Mean-field theory and entanglement in the XY model on a star with four arms

Each site has a spin ½ with Pauli matrices X, Y, Z, and a string is a product of these. Is the lowest energy of a product of single-site states also a lower bound on the lowest eigenvalue E₀?
  (a) H = −2X₁X₂ − 2X₁X₃ − 2X₁X₄ − 2X₁X₅ + Y₁Y₂ + Y₁Y₃ + Y₁Y₄ + Y₁Y₅
  (b) H = −X₁X₂ − X₁X₃ − X₁X₄ − X₁X₅ − 2Y₁Y₂ − 2Y₁Y₃ − 2Y₁Y₄ − 3Y₁Y₅

Bounds are rounded outwards (lower ones down, upper ones up). Percentages come from the rounded numbers as printed.

(a) Such a product, with Bloch vectors (xᵢ, yᵢ, zᵢ), has the energy E = −2x₁x₂ − 2x₁x₃ − 2x₁x₄ − 2x₁x₅ + y₁y₂ + y₁y₃ + y₁y₄ + y₁y₅. Each vector has length at most 1, so with one Lagrange multiplier for each site,
  L = 8(x₁² + y₁²) + 2(x₂² + y₂²) + 2(x₃² + y₃²) + 2(x₄² + y₄²) + 2(x₅² + y₅²) ≤ 16,
and completing the squares gives
  2E + L = 2(−x₁ + x₂)² + 2(−x₁ + x₃)² + 2(−x₁ + x₄)² + 2(x₁ − x₅)² + (1/2)(y₁ + 2y₂)² + (1/2)(y₁ + 2y₃)² + (1/2)(y₁ + 2y₄)² + (1/2)(y₁ + 2y₅)² + 6y₁².
So every product of single-site states, and every mixture of them, has E ≥ −8.

Now allow entanglement, and start from the uniform mixture with X₁X₂ = X₁X₃ = X₁X₄ = X₁X₅ = 1. With c = cos θ and s = sin θ, U = exp(iθG/2) has U†PU = cP + i·sPG if P anticommutes with G. Apply U in turn for
  G = Z₁X₂Y₅, c₁ = 40/41, s₁ = 9/41
  G = Z₁Y₃X₅, c₂ = 40/41, s₂ = 9/41
  G = Z₁Y₂X₃, c₃ = 40/41, s₃ = 9/41
Only products of the fixed strings have nonzero means in the starting state, so ⟨X₁X₂⟩ = c₁c₂ = 1600/1681, ⟨X₁X₃⟩ = c₁c₃ = 1600/1681, ⟨X₁X₄⟩ = c₁c₂c₃ = 64000/68921, ⟨X₁X₅⟩ = c₂c₃ = 1600/1681, ⟨Y₁Y₂⟩ = −c₁s₃ = −360/1681, ⟨Y₁Y₃⟩ = −s₂ = −9/41, ⟨Y₁Y₄⟩ = 0, ⟨Y₁Y₅⟩ = −s₁c₃ = −360/1681. This gives ⟨H⟩ = −2·(1600/1681) − 2·(1600/1681) − 2·(64000/68921) − 2·(1600/1681) − 360/1681 − 9/41 − 360/1681 ≤ −8.2159. That is 2.7% deeper than the bound on products. So mean-field theory gives no lower bound, and every ground state is entangled.

On any set of mutually anticommuting strings P, Σ⟨P⟩² ≤ 1, because the operator Σ⟨P⟩P has the mean Σ⟨P⟩² and squares to that same number. These inequalities can be added with weights. The weighted sets
  1 × {X₁X₃, Y₁Y₂}
  1 × {X₁X₂, Y₁Y₃}
  1 × {X₁X₅, Y₁Y₄}
  1 × {X₁X₄, Y₁Y₅}
add up to ⟨X₁X₂⟩² + ⟨X₁X₃⟩² + ⟨X₁X₄⟩² + ⟨X₁X₅⟩² + ⟨Y₁Y₂⟩² + ⟨Y₁Y₃⟩² + ⟨Y₁Y₄⟩² + ⟨Y₁Y₅⟩² ≤ 4. By Cauchy–Schwarz, with each squared coupling divided by its coefficient in that sum,
  ⟨H⟩² ≤ 4·(4 + 4 + 4 + 4 + 1 + 1 + 1 + 1) = 80,
so all states have ⟨H⟩ ≥ −4√5 ≥ −8.9443.

Hence −8.9443 ≤ E₀ ≤ −8.2159, a gap of 8.9% of the trial energy's depth below the spectrum's mean (at 0). Numerically (uncertified) E₀ ≈ −8.3485, so the lower bound has 82% of the slack.

(b) Here E = −x₁x₂ − x₁x₃ − x₁x₄ − x₁x₅ − 2y₁y₂ − 2y₁y₃ − 2y₁y₄ − 3y₁y₅. With
  L = 9(x₁² + y₁²) + 2(x₂² + y₂²) + 2(x₃² + y₃²) + 2(x₄² + y₄²) + 3(x₅² + y₅²) ≤ 18,
we have
  2E + L = 2(−y₁ + y₂)² + 2(−y₁ + y₃)² + 2(−y₁ + y₄)² + 3(y₁ − y₅)² + (1/2)(−x₁ + 2x₂)² + (1/2)(−x₁ + 2x₃)² + (1/2)(−x₁ + 2x₄)² + (1/3)(−x₁ + 3x₅)² + (43/6)x₁².
So every product of single-site states has E ≥ −9.

Now allow entanglement, and take these blocks side by side (unnormalized, with Z = 1 on ↑):
  −5i|↑↑↑⟩ + 6|↑↑↓⟩ + 6|↑↓↑⟩ + 7i|↑↓↓⟩ + 7|↓↑↑⟩ + 6i|↓↑↓⟩ + 6i|↓↓↑⟩ − 5|↓↓↓⟩ on sites 1, 4 and 5, with ⟨X₁⟩ = 0, ⟨Y₁⟩ = 71/73, ⟨X₁X₄⟩ = ⟨X₁X₅⟩ = 12/73, ⟨Y₁Y₄⟩ = ⟨Y₁Y₅⟩ = 72/73
  |↑⟩ + i|↓⟩ on site 2, with ⟨X₂⟩ = 0, ⟨Y₂⟩ = 1
  |↑⟩ + i|↓⟩ on site 3, with ⟨X₃⟩ = 0, ⟨Y₃⟩ = 1
A term's mean is the product of its parts' means in the blocks. This gives ⟨H⟩ = −12/73 − 12/73 − 2·(71/73) − 2·(71/73) − 2·(72/73) − 3·(72/73) = −668/73 ≤ −9.1506. That is 1.7% deeper than the bound on products, so the ground state is entangled.

The weighted sets
  4 × {X₁X₃, Y₁Y₂}
  4 × {X₁X₂, Y₁Y₃}
  4 × {X₁X₅, Y₁Y₄}
  1 × {X₁X₂, Y₁Y₅}
  1 × {X₁X₃, Y₁Y₅}
  4 × {X₁X₄, Y₁Y₅}
add up to 5⟨X₁X₂⟩² + 5⟨X₁X₃⟩² + 4⟨X₁X₄⟩² + 4⟨X₁X₅⟩² + 4⟨Y₁Y₂⟩² + 4⟨Y₁Y₃⟩² + 4⟨Y₁Y₄⟩² + 6⟨Y₁Y₅⟩² ≤ 18. By Cauchy–Schwarz,
  ⟨H⟩² ≤ 18·(1/5 + 1/5 + 1/4 + 1/4 + 4/4 + 4/4 + 4/4 + 9/6) = 486/5,
so all states have ⟨H⟩ ≥ −9√30/5 ≥ −9.8591.

Hence −9.8591 ≤ E₀ ≤ −9.1506, a gap of 7.7% of the trial energy's depth below the spectrum's mean (at 0). Numerically E₀ ≈ −9.3079, so the lower bound has 78% of the slack.